The saturation field of the Hubbard model on the dimerized chain

Spin-½ electrons move on an infinite one-dimensional lattice with sites A and B in each cell. Each cell's bonds, with the far end's cell offset in brackets, are of two types:
  α (strong): A–B, with t = 1
  β (weak): B–A(1), with t = 0.8
Each site has two bonds.

  H = −Σ_bonds t T_ij + Σ_sites (U/2) q_i²,

with T_ij = Σ_σ (c†_iσ c_jσ + h.c.) and q_i = n_i − 1. Here U = 3. There is n = 1 electron per site. A field adds −ω times the total Sᶻ. What is the least ω = ω_c at which the state with all spins up is a ground state?

Bounds are rounded outwards (lower ones down, upper ones up), and Lanczos's values of Δ up; a tiny safety margin can shift even round values. Percentages come from the printed bounds.

A lower bound on ω_c. The polarized state cannot hop, and is an eigenstate of H with energy 0 per site. If one flipped spin changes H by Δ, a dilute gas of them wins for ω < −Δ. Apply S⁻_A − S⁻_B, summed over the cells R with phase exp(ikR) at k = 0. Lanczos's recursion from this state has the diagonal elements 0, 3, 3, 3, 3 and squared couplings 6.56, 128/41, 3524/1025, 2624/881. Two vectors give Δ = 1.5 − √(2.25 + 6.56) ≤ −1.4681, and further ones −1.6491, −1.6845 and −1.6911.
A larger basis has every configuration, up to translation, that H reaches in a few steps from a flip within one site. With 50 of them, the lowest Δ is about −1.693 at k = 0, −1.670 at π/6, −1.602 at π/3, −1.493 at π/2, −1.348 at 2π/3, −1.183 at 5π/6 and −1.073 at π. At k = 0 the proved bounds are:
steps | configurations | ω_c is at least
1 | 6 | 1.4681
2 | 10 | 1.6505
3 | 14 | 1.6845
4 | 18 | 1.6912
6 | 26 | 1.6930
9 | 38 | 1.6931
Going on to 50 configurations adds nothing at this precision.
The flip can also fall apart. A hole at k = 0 changes H by at most −0.3000, and a distant down electron at k = 0 by at most −0.3000, so ω_c ≥ 0.6, which is no better.

An upper bound. Spread the terms of one cell of H − ωSᶻ over equivalent places in a cluster operator h, or in several (I, II, …). The whole is then a positive sum of symmetric copies of these, so if all spins up is lowest in each, it is an exact ground state. The table has the least ω for which this was proved, with each type of term's total shared equally and with the shares optimized. In equal sharing, each of several clusters counts once for every symmetric copy that it has per cell. All sites are equivalent. Sites are named by position, so B1 is site B of cell 1.
row | sites | bonds | equal weights | optimized | excess over 1.6931 | seconds
(a) | A0 B0; B0 A1 | 1α; 1β | 2.773 | 2.401 | 42% | <0.1
(b) | A0 B0 A1 | 1α 1β | 2.383 | 2.016 | 19% | <0.1
(c) | A0 B0 A1 B1 | 2α 1β | 2.610 | 1.851 | 9.3% | <0.1
(d) | A0 B0 A1 B1 A2 | 2α 2β | 2.190 | 1.769 | 4.5% | 0.2
(e) | A0 B0 A1 B1 A2 B2 | 3α 2β | 2.178 | 1.733 | 2.4% | 0.4
(f) | A0 B0 A1 B1 A2 B2 A3 | 3α 3β | 2.069 | 1.714 | 1.2% | 2

Row (a), with sites numbered from 1 as listed, has bonds α 12 in I and β 12 in II. At ω = 2.41, take
  h on I = −T_12 + 1.667(q_1² + q_2²)/2 − 2.677(Sᶻ_1 + Sᶻ_2)/2.
  h on II = −0.8 T_12 + 1.333(q_1² + q_2²)/2 − 2.143(Sᶻ_1 + Sᶻ_2)/2.
All spins up has −1.3385 and −1.0715. With Sᶻ lower by ½, 1, 3/2, … the lowest levels exceed that by about 0.50, 0.005, 1.84, 2.68 on I; 0.40, 0.005, 1.47, 2.14 on II. So ω_c ≤ 2.41. The table's 2.401 has a separate certificate, not shown, with less rounded coefficients.

Row (b) has bonds α 12, β 23. At ω = 2.02, take
  h = −T_12 − 0.8 T_23 + 0.597 q_1² + 2.208 q_2² + 0.195 q_3² − 1.123 Sᶻ_1 − 2.018 Sᶻ_2 − 0.899 Sᶻ_3.
All spins up has −2.02. The levels exceed that by about 0.29, 0.003, 0.64, 0.89, 3.15, 4.04. So ω_c ≤ 2.02. The table's 2.016 has a separate certificate.

Row (d) has bonds α 12 34, β 23 45. At ω = 1.77, take
  h = −0.327 T_12 − 0.673 T_34 − 0.614 T_23 − 0.186 T_45 + 0.091 q_1² + 0.909 q_2² + 1.312 q_3² + 0.736 q_4² − 0.048 q_5² − 0.337 Sᶻ_1 − 0.906 Sᶻ_2 − 1.257 Sᶻ_3 − 0.864 Sᶻ_4 − 0.176 Sᶻ_5.
All spins up has −1.77. The levels exceed that by about 0.0004, 0.0005, 0.03, 0.10, 0.31, 0.46, 1.19, 1.47, 3.04, 3.54. So ω_c ≤ 1.77. The table's 1.769 has a separate certificate.

Row (e) has bonds α 12 34 56, β 23 45. At ω = 1.74, take
  h = −0.331(T_12 + T_56)/2 − 0.669 T_34 − 0.8(T_23 + T_45)/2 − 0.014(q_1² + q_6²)/2 + 0.976(q_2² + q_5²)/2 + 2.038(q_3² + q_4²)/2 − 0.349(Sᶻ_1 + Sᶻ_6)/2 − 1.062(Sᶻ_2 + Sᶻ_5)/2 − 2.069(Sᶻ_3 + Sᶻ_4)/2.
All spins up has −1.74. The levels exceed that by about 0.03, 0.003, 0.04, 0.05, 0.17, 0.25, 0.59, 0.76, 1.38, 1.60, 3.04, 3.48. So ω_c ≤ 1.74. The table's 1.733 has a separate certificate.

Row (f) is best, and equal weights reach only 2.069. Result: 1.6931 ≤ ω_c ≤ 1.714. So no larger complex can lie more than 0.0209 per flip below the best of the trial states. The upper bound comes from row (f), by a separate certificate that is not shown.